A particle on a graph of seven sites and nine bonds with four leads

A particle hops with amplitude −1 along the bonds 1–2, 1–3, 2–4, 3–5, 4–6, 4–7, 5–6, 5–7, 6–7, and along semi-infinite chains: two at site 1, one at site 4 and one at site 5. The graph's sites have energies ε, and the chains' sites 0. Is the bottom of the spectrum, E₀, a bound state below the band edge −2?
  (a) ε = (0, 0, 1, 1, 1, 0, 1)
  (b) ε = (0, 1, 1, 1, 2, 0, 1)
  (c) ε = (0, 0, 0, 0, 0, 0, 0)
  (d) ε = (1, 0, 1, 0, 0, 1, 0)

Bounds are rounded outwards (lower ones down, upper ones up). Percentages come from the rounded numbers as printed.

(a) No hopping is positive, so for any positive ψ, H minus the ratios Hψ/ψ is a sum of squares. The least ratio is therefore a lower bound, even if ψ is not normalizable. Let ψ change by a factor x with each step out along a chain, where the ratio is then −x − 1/x. With x = 6/11 and ψ = (22, 18, 12, 21, 19, 24, 19), Hψ on the graph is
  −18 − 12 − 24 = −54, −22 − 21 = −43, 12 − 22 − 19 = −29, 21 − 18 − 24 − 19 − 126/11 = −566/11, 19 − 12 − 24 − 19 − 114/11 = −510/11, −21 − 19 − 19 = −59, 19 − 21 − 19 − 24 = −45
The least ratio is −59/24 there and −157/66 outside, so E₀ ≥ −59/24 ≥ −2.4584.

For an upper bound, take x = 1/2 and ψ = (7, 6, 4, 7, 6, 8, 6). A chain at site i has the amplitudes ψᵢx, ψᵢx², …, which add ψᵢ²x²/(1 − x²) to the squared norm and −2ψᵢ²x/(1 − x²) to the energy. Over the chains Σψᵢ² = 183, so ⟨H⟩ = [−2(42 + 28 + 42 + 24 + 56 + 42 + 48 + 36 + 48) + 16 + 49 + 36 + 36 − 183·(4/3)]/[286 + 183·(1/3)] = −839/347 ≤ −2.4178. As that is below −2, the particle binds.

Hence −2.4584 ≤ E₀ ≤ −2.4178, a gap of 9.7% of the trial state's binding energy (2.4178 − 2 = 0.4178). Numerically (uncertified) E₀ ≈ −2.4204, so the lower bound has 94% of the slack.

(b) With x = 3/5 and ψ = (26, 15, 13, 23, 16, 26, 20), Hψ is
  −15 − 13 − 156/5 = −296/5, 15 − 26 − 23 = −34, 13 − 26 − 16 = −29, 23 − 15 − 26 − 20 − 69/5 = −259/5, 32 − 13 − 26 − 20 − 48/5 = −183/5, −23 − 16 − 20 = −59, 20 − 23 − 16 − 26 = −45
The least ratio is −183/80 there and −34/15 outside, so E₀ ≥ −2.2875.

For an upper bound, take x = 3/5 and ψ = (8, 5, 4, 7, 5, 8, 6). Over the chains Σψᵢ² = 202, so ⟨H⟩ = [−2(40 + 32 + 35 + 20 + 56 + 42 + 40 + 30 + 48) + 25 + 16 + 49 + 50 + 36 − 202·(15/8)]/[279 + 202·(9/16)] = −790/349 ≤ −2.2636. As that is below −2, the particle binds.

Hence −2.2875 ≤ E₀ ≤ −2.2636, a gap of 9.1% of the trial state's binding energy (2.2636 − 2 = 0.2636). Numerically E₀ ≈ −2.2652, so the lower bound has 93% of the slack.

(c) With x = 2/5 and ψ = (13, 14, 14, 28, 28, 29, 29), Hψ is
  −14 − 14 − 52/5 = −192/5, −13 − 28 = −41, −13 − 28 = −41, −14 − 29 − 29 − 56/5 = −416/5, −14 − 29 − 29 − 56/5 = −416/5, −28 − 28 − 29 = −85, −28 − 28 − 29 = −85
The least ratio is −104/35 there and −29/10 outside, so E₀ ≥ −104/35 ≥ −2.9715.

For an upper bound, take x = 2/5 and ψ = (1, 1, 1, 2, 2, 2, 2). Over the chains Σψᵢ² = 10, so ⟨H⟩ = [−2(1 + 1 + 2 + 2 + 4 + 4 + 4 + 4 + 4) − 10·(20/21)]/[19 + 10·(4/21)] = −1292/439 ≤ −2.9430. As that is below −2, the particle binds.

Hence −2.9715 ≤ E₀ ≤ −2.9430, a gap of 3.0% of the trial state's binding energy (2.943 − 2 = 0.943). Numerically E₀ ≈ −2.9444, so the lower bound has 95% of the slack.

(d) With x = 4/9 and ψ = (9, 14, 10, 29, 27, 23, 29), Hψ is
  9 − 14 − 10 − 8 = −23, −9 − 29 = −38, 10 − 9 − 27 = −26, −14 − 23 − 29 − 116/9 = −710/9, −10 − 23 − 29 − 12 = −74, 23 − 29 − 27 − 29 = −62, −29 − 27 − 23 = −79
The least ratio is −74/27 there and −97/36 outside, so E₀ ≥ −74/27 ≥ −2.7408.

For an upper bound, take x = 3/7 and ψ = (2, 3, 2, 6, 6, 5, 6). Over the chains Σψᵢ² = 80, so ⟨H⟩ = [−2(6 + 4 + 18 + 12 + 30 + 36 + 30 + 36 + 30) + 4 + 4 + 25 − 80·(21/20)]/[150 + 80·(9/40)] = −65/24 ≤ −2.7083. As that is below −2, the particle binds.

Hence −2.7408 ≤ E₀ ≤ −2.7083, a gap of 4.6% of the trial state's binding energy (2.7083 − 2 = 0.7083). Numerically E₀ ≈ −2.7121, so the lower bound has 88% of the slack.